Delsarte–Yudin bounds for 11 axes on ℝP³ with the flat-topped repulsion exp(−(r/0.8)⁸)

N = 11 undirected axes in ℝ⁴ act as classical particles. Two at an angle θ have the distance r = sin θ. (As unit quaternions they are orientations of a rigid body, and θ is half the rotation angle.) The energy E sums exp(−(r/0.8)⁸) over all 55 pairs, and E₀ is its minimum. Particles may coincide.

Bounds are rounded outwards (lower ones down, upper ones up). Gaps and the slack on the trial come from the printed bounds.

Write exp(−(r/0.8)⁸) as f(t), with t = cos²θ. The zonal polynomials of ℝP³ are P₁ = (4t − 1)/3, P₂ = (16t² − 12t + 1)/5, P₃ = (64t³ − 80t² + 24t − 1)/7, P₄ = (256t⁴ − 448t³ + 240t² − 40t + 1)/9, P₅ = (1024t⁵ − 2304t⁴ + 1792t³ − 560t² + 60t − 1)/11, … By the addition theorem, each structure factor S_k = 1 + (2/11) Σ_pairs P_k(t) is a sum of squares. For h = Σ c_k P_k,
E = 60.5 c₀ − 5.5 h(1) + Σ_pairs (f − h) + 5.5 Σ_(k≥1) c_k S_k,
so E₀ ≥ 60.5 c₀ − 5.5 h(1) if h ≤ f and c₁, c₂, … ≥ 0. Numerically f = 0.260 + 1.01 P₁ + 0.0670 P₂ − 0.512 P₃ + 0.0783 P₄ + 0.175 P₅ − 0.0629 P₆ + … The negative P₃ term rules out h = f.

Linear programs find h, and interval arithmetic proves h ≤ f. The dual optimum (uncertified) gives a particle w partners at each contact point t, and its first negative S_k shows the least degree worth trying next.
degree | t (w) with w ≥ 0.01 | f(t) | lower bound | next S_k ≤ −0.002 (k ≤ 20) | seconds
1 | 0.175 (10) | 0.063 | 3.476 | S₂ = −0.22 | 0.04
2 | 0.167 (9.9), 1 (0.1) | 0.057, 1 | 3.623 | – | 0.04

The best of 300 descents puts the particles on 10 sites, to within r = 0.02: 1 site holding 2 and 9 sites holding 1. Pairs of sites lie at t = 0.020 (×3), 0.110 (×3), 0.112 (×3), 0.165 (×6), 0.175 (×6), 0.190 (×12), 0.204 (×6), 0.207 (×6). Its S_k start 0.065, 0.19, 2.5, 0.41, 1.2, 1.7. Its verified energy gives 3.623 ≤ E₀ ≤ 4.355. Relative to the upper bound, the gap is 20% at degree 1 and 17% at 2.

A short certificate is exactly
h = 0.1499 + 0.717 P₁ + 0.133 P₂,
with h ≤ f proved on 9 subintervals. It has h(1) = 0.9999 against f(1) = 1, so E₀ ≥ 3.569. Its slack on the trial is 0.786. From unrounded values, the S_k supply 49.8% of that, including S₁ (32.5%) and S₂ (17.3%). The table shares out the rest, assigning the trial's pairs to the nearest local minimum of f − h.
t | P₁, P₂ | f | h | pairs | share of slack
0.167 | −0.111, −0.112 | 0.0567 | 0.0557 | 54 | 50.2%
1 | 1, 1 | 1.0000 | 0.9999 | 1 | under 0.1%

The same h gives E₀ ≥ 0.07495N² − 0.49995N for every N.
N | lower | trial's sites × occupancy | upper
9 | 1.571 | 9×1 | 2.148
10 | 2.495 | 10×1 | 2.856
11 | 3.569 | 1×2 + 9×1 | 4.355
12 | 4.79 | 2×2 + 8×1 | 5.88
13 | 6.16 | 3×2 + 7×1 | 7.45

Must particles come close? If all pairs have r ≥ r₀, h ≤ f is only needed there, and degree 20 gives E ≥ 3.812 for r₀ = 0.4, E ≥ 4.000 for r₀ = 0.5 and E ≥ 4.286 for r₀ = 0.6. The upper bound isn't exceeded, so this decides nothing.